An off-centre donor in a flat parabolic wire

The confinement has ω_x = 0.25. In effective atomic units and without spin, H = ½p² + 0.03125(x − 2)² − 1/r. Enclose E, the second level with even parity under y → −y, in the 2D continuum.

Bounds, including intermediate ones, are rounded outwards (lower ones down, upper ones up), and each ε up to which W ≥ 0 is proved is rounded down. Gaps and percentages come from the printed numbers.

Expanded, H = H₀ − 1/r with H₀ = ½p² + 0.03125x² − 0.125x + 0.125. Its normal modes have Ω = 0.25 along x, and motion along y is free. So its spectrum in the sector starts at E₀ = 0.125.

Dropping the harmonic terms leaves the Coulomb level n = 3/2, so E ≥ −2/9. Giving 0.465p² to the attraction puts its level n = 3/2 at −(2/9)/0.93. Then H₀ − 0.465p² starts at 0.125·√0.07 ≥ 0.0330. Together, E ≥ −0.2060.

To prove E ≥ ε, show that H − ε has at most one negative eigenvalue. For a share t of the kinetic energy, write H − ε = [t(p² + λ²)/2 − 1/r] + W. The bracket is diagonal in the Sturmians, which are Coulomb functions with the common exponent λ and ⟨1/r⟩ = 1. Its entries are tλn − 1, with n = radial nodes + |m| + ½, so only the first few are negative. If W ≥ 0, then W ≥ WP(PWP)⁻¹PW for any projector P (Aronszajn), and with P on a few Sturmians that leaves a finite matrix.

Now P takes all Sturmians with n ≤ N. The upper bound is Rayleigh–Ritz's in the same shells, with its own λ, and both are checked in interval arithmetic.
N | functions | λ | t | lower | upper | gap/binding | seconds, given λ
3/2 | 3 | 0.9 | 0.616 | −0.1726 | −0.147 | 0.088 | 0.02
5/2 | 6 | 1.1 | 0.436 | −0.1706 | −0.1577 | 0.044 | 0.02
9/2 | 15 | 1.1 | 0.43 | −0.16682 | −0.16552 | 0.0045 | 0.02
13/2 | 28 | 1.1 | 0.43 | −0.16628 | −0.166090 | 6.5e-4 | 0.02
19/2 | 55 | 1.1 | 0.43 | −0.1661524 | −0.1661446 | 2.7e-5 | 0.03
27/2 | 105 | 1.5 | 0.24 | −0.16614773 | −0.16614756 | 5.8e-7 | 0.07
The binding energy obeys 0.29114756 ≤ E₀ − E ≤ 0.29114773, and relative gaps use its lower end. The earlier lower bounds fall short of the best upper one by 19% (free atom) and 14% (shared kinetic energy). For a host like GaAs (mass 0.067, permittivity 12.5) the energy unit is 11.7 meV, so this level lies about 3.41 meV below E₀.

Keeping only the lowest angular momenta, at N = 19/2 and the same λ, with t searched afresh:
max abs(m) | its weight in ψ at N = 27/2 (uncertified) | lower | upper
0 | 0.5101 | −0.256 | 0.06
1 | 0.4741 | −0.177 | −0.1575
2 | 0.0054 | −0.1679 | −0.1613
3 | 0.0095 | −0.16678 | −0.16540
4 | 4.2e-4 | −0.16627 | −0.16583

At N = 19/2 and λ = 1.1, a small t leaves more Sturmians with tλn < 1, and a large t makes W ≥ 0 fail sooner:
t | 1/(tλ) | W ≥ 0 is proved up to ε = | lower
0.04 | 22.7 | 0.0982 | none found
0.1 | 9.09 | 0.0580 | −0.16642
0.2 | 4.55 | −0.0092 | −0.166174
0.43 | 2.11 | −0.1658 | −0.1661524
0.71 | 1.28 | −0.3623 | −0.363

The best Ritz function's moments (uncertified) are ⟨1/r⟩ ≈ 0.508, ⟨x²⟩ ≈ 5.41, ⟨y²⟩ ≈ 4.25 and ⟨x⟩ ≈ 2.00.

Other levels, bounded the same way:
sector | level | lower | upper | level − E ≥ | ≤
odd in y | 1 | −0.10731 | −0.10729 | 0.05883 | 0.05886
even in y | 1 | −1.87043 | −1.87042 | −1.70429 | −1.70427

Varying the offset, which leaves E₀ the same:
offset | binding at least | at most
0.2 | 0.24229 | 0.24230
1.2 | 0.28000 | 0.28001
2 | 0.29114 | 0.29115
2.6 | 0.28529 | 0.28531
So the binding energy isn't monotonic in it.